Moment hierarchy for the spin-1/2 XY model on the stacked Union Jack lattice, J = (1, 1, 1, 1)

Spins 1/2 with Pauli matrices X, Y, Z sit on the infinite stacked Union Jack lattice (identical layers directly above each other). Its 3D cell has two sites (A, B), and A(1,0,0) is A shifted by (1,0,0) cells. Each cell's eight bonds form four symmetry classes:
class 1, J₁ = 1: A–A(1,0,0), A–A(0,1,0) (in a layer, making sheets)
class 2, J₂ = 1: A–B, A–B(1,0,0), A–B(0,−1,0), A–B(1,−1,0) (in a layer, making sheets)
class 3, J₃ = 1: A–A(0,0,1) (between layers, making chains)
class 4, J₄ = 1: B–B(0,0,1) (between layers, making chains)
H = Σ J (XᵢXⱼ + YᵢYⱼ) counts each bond once. Bound the ground-state energy per site, e.

Bounds and proved ranges are rounded outwards (lower ends down, upper ends up). Gaps and percentages come from the printed numbers.

Let t₁, t₂, t₃, t₄ be the means of ⟨XX + YY⟩ over each class. Then e = t₁ + 2t₂ + 0.5 t₃ + 0.5 t₄. Averaged over spin rotations about z, a bond has ⟨XX⟩ = ⟨YY⟩ = t/2. Squares give a first bound. Products are symmetrized, so that anticommuting strings cancel, and a string outside H is bounded by ±1.
Call A site 0 and A(1,0,0), A(−1,0,0), A(0,1,0), A(0,−1,0), B, B(1,0,0), B(0,−1,0), B(1,−1,0), A(0,0,1), A(0,0,−1) sites 1 to 10, with T₁ = X₀X₁+X₀X₂+X₀X₃+X₀X₄+Y₀Y₁+Y₀Y₂+Y₀Y₃+Y₀Y₄, T₂ = X₀X₅+X₀X₆+X₀X₇+X₀X₈+Y₀Y₅+Y₀Y₆+Y₀Y₇+Y₀Y₈ and T₃ = X₀X₉+X₀X₁₀+Y₀Y₉+Y₀Y₁₀. For V = 5.9 + 0.4 T₁ + T₃,
  0 ≤ V² = 34.81 + 4.72 T₁ + 11.8 T₃ + 0.16 T₁² + 0.8 T₁T₃ + T₃².
On average T₁ = 4t₁, T₃ = 2t₃, T₁² ≤ 40, T₁T₃ ≤ 16 and T₃² ≤ 12, so 18.88 t₁ + 23.6 t₃ ≥ −66.01.
Call B site 0 and A, A(−1,0,0), A(0,1,0), A(−1,1,0), B(0,0,1), B(0,0,−1) sites 1 to 6, with T₁ = X₀X₁+X₀X₂+X₀X₃+X₀X₄+Y₀Y₁+Y₀Y₂+Y₀Y₃+Y₀Y₄ and T₂ = X₀X₅+X₀X₆+Y₀Y₅+Y₀Y₆. For V = 5.3 + T₁ + 0.5 T₂,
  0 ≤ V² = 28.09 + 10.6 T₁ + 5.3 T₂ + T₁² + T₁T₂ + 0.25 T₂².
On average T₁ = 4t₂, T₂ = 2t₄, T₁² ≤ 24 + 8t₁, T₁T₂ ≤ 16 and T₂² ≤ 12, so 8t₁ + 42.4 t₂ + 10.6 t₄ ≥ −71.09.
Multiplying by 0.02119 and 0.04717 and adding gives e ≥ −4.75207 + R, with the remainder R = 0.22258 t₁ − 0.000008 t₂ − 0.00009 t₃ − 0.000002 t₄ (rounded away from zero). Since t₁ ≥ −2, t₂ ≤ 2, t₃ ≤ 2 and t₄ ≤ 2, R ≥ −0.44536. So e ≥ −5.1975.

Any state bounds e from above. These repeat a unit along the given cell vectors, perhaps with commuting or disjoint gates on top, so that interval arithmetic can evaluate them on the infinite lattice.
optimized unit | repeated by | e ≤
eight unentangled spins | (1,1,0) (1,−1,0) (0,0,2) | −2.5 + 10⁻⁶
eight spins with 32 commuting gates exp(−iθSᶻSᶻ), one a bond, in local axes | (1,1,0) (1,−1,0) (0,0,2) | −2.6073
one 16-site cluster | (1,1,0) (1,−1,2) (1,−1,−2) | −2.5609
one 16-site cluster joined by three 4-site and two 2-site gates | (2,0,0) (0,2,0) (0,0,2) | −2.5932

The matrix ⟨P†Q⟩ over any list of operators is positive semidefinite in every state. A ground state averaged over symmetries keeps its energy, so entries can be equated under translations and 16 point operations, and many vanish or coincide by spin symmetries and time reversal. Optimizing over the remaining entries, or moments, is a semidefinite program, whose dual certificate is verified in interval arithmetic. Lists are centred on A and B, with 1 included, and reach is the sum of an operator's sites' distances from the centre, in bonds. For example, with A, A(1,0,0), B, A(0,0,1) as sites 0 to 3, the matrix's real part includes
P \ Q | X₀ | X₁ | X₂ | iZ₀Y₂ | iZ₀Y₃
X₀ | 1 | (1/2)t₁ | (1/2)t₂ | (1/2)t₂ | (1/2)t₃
X₁ | (1/2)t₁ | 1 | ⟨X₁X₂⟩ | 0 | 0
X₂ | (1/2)t₂ | ⟨X₁X₂⟩ | 1 | −⟨Z₀Z₂⟩ | 0
iZ₀Y₂ | (1/2)t₂ | 0 | −⟨Z₀Z₂⟩ | 1 | ⟨Y₂Y₃⟩
iZ₀Y₃ | (1/2)t₃ | 0 | 0 | ⟨Y₂Y₃⟩ | 1

rung | operators added (how many at each centre) | moments | e ≥ | relative gap to −2.6073 | uncertified t₁, t₂, t₃, t₄ | seconds
1 | X, Y, Z to reach 1 (33+21); H's own bond strings to reach 1 (20+12) | 26 | −3.7566 | 44% | −0.78, −0.78, −1.41, −1.41 | <0.1
2 | X, Y, Z to reach 3 (357+297); H's own bond strings to reach 4 (216+152) | 688 | −3.3773 | 30% | −0.66, −0.66, −1.38, −1.40 | 2
3 | other Pauli strings on bonds to reach 2 (126+70) | 898 | −2.8303 | 8.6% | −0.56, −0.54, −1.15, −1.24 | 3
4 | X, Y, Z to reach 4 (747+663); other Pauli strings on bonds to reach 4 (756+532) | 2689 | −2.7977 | 7.3% | −0.54, −0.54, −1.13, −1.21 | 34

Starting from rung 3's −2.8303, each group of operators is either dropped or extended by one shell, and the extensions' gains were used to choose rung 4:
operators | e ≥ if dropped | next reach (how many) | moments | e ≥ if extended
X, Y, Z | −3.0969 | 4 (747+663) | 1146 | −2.8066
H's own bond strings | −2.8775 | not run | – | –
other Pauli strings on bonds | −3.3773 | 3 (532+336) | 1916 | −2.8071
Dropping other Pauli strings on bonds costs most, 0.547 or 245% of that rung's gap. Of the extensions that were run, that of X, Y, Z gains most, 0.0237 or 11% of that rung's gap.

Rung 4 raises the −5.1975 worked out above to −2.7977, with a separate certificate that isn't printed. So −2.7977 ≤ e ≤ −2.6073, which is 0.1073 to 0.2977 below the unentangled state's −2.5. Diagonalizing 14 sites with periods (1,1,−2) (1,0,2) (1,−1,−1) gives an uncertified −2.0987, which the upper bound rules out for the infinite lattice. Minimizing and maximizing a mean under rung 3 and e ≤ −2.6073 bounds it too.
symmetry-averaged mean | rung 4, uncertified | best trial state | proved range
t₁ | −0.543 | −0.507 | −1.075 to 0.408
t₂ | −0.542 | −0.505 | −0.959 to −0.167
t₃ | −1.128 | −1.063 | not run
t₄ | −1.213 | −1.117 | −1.358 to −0.684
XX on A–B(0,0,1) (2 steps) | 0.246 | not run | 0.013 to 0.462
XX on A–A(1,0,1) (2 steps) | 0.254 | not run | −0.263 to 0.609
XX on A–A(1,1,1) (3 steps) | −0.464 | not run | −0.701 to −0.074
XX on A–B(0,0,2) (3 steps) | −0.231 | not run | not run
XX on A–A(1,1,2) (4 steps) | 0.467 | not run | not run

At other values of J₄, rung 3 and a state with commuting gates, its repeating unit and angles chosen afresh for each row, give these bounds, beside the rung's uncertified means:
J₄ | e ≥ | e ≤ | relative gap | t₁ | t₂ | t₃ | t₄ | XX on A–B(0,0,1)
0.25 | −2.3863 | −2.2031 | 8.3% | −0.45 | −0.62 | −1.13 | −1.08 | 0.27
0.5 | −2.5280 | −2.3339 | 8.3% | −0.49 | −0.59 | −1.14 | −1.17 | 0.26
0.75 | −2.6772 | −2.4690 | 8.4% | −0.53 | −0.56 | −1.14 | −1.21 | 0.25
1.25 | −2.9857 | −2.7480 | 8.6% | −0.58 | −0.52 | −1.15 | −1.25 | 0.24
1.5 | −3.1428 | −2.8905 | 8.7% | −0.61 | −0.51 | −1.15 | −1.26 | 0.24
2 | −3.4605 | −3.1795 | 8.8% | −0.64 | −0.48 | −1.15 | −1.28 | 0.23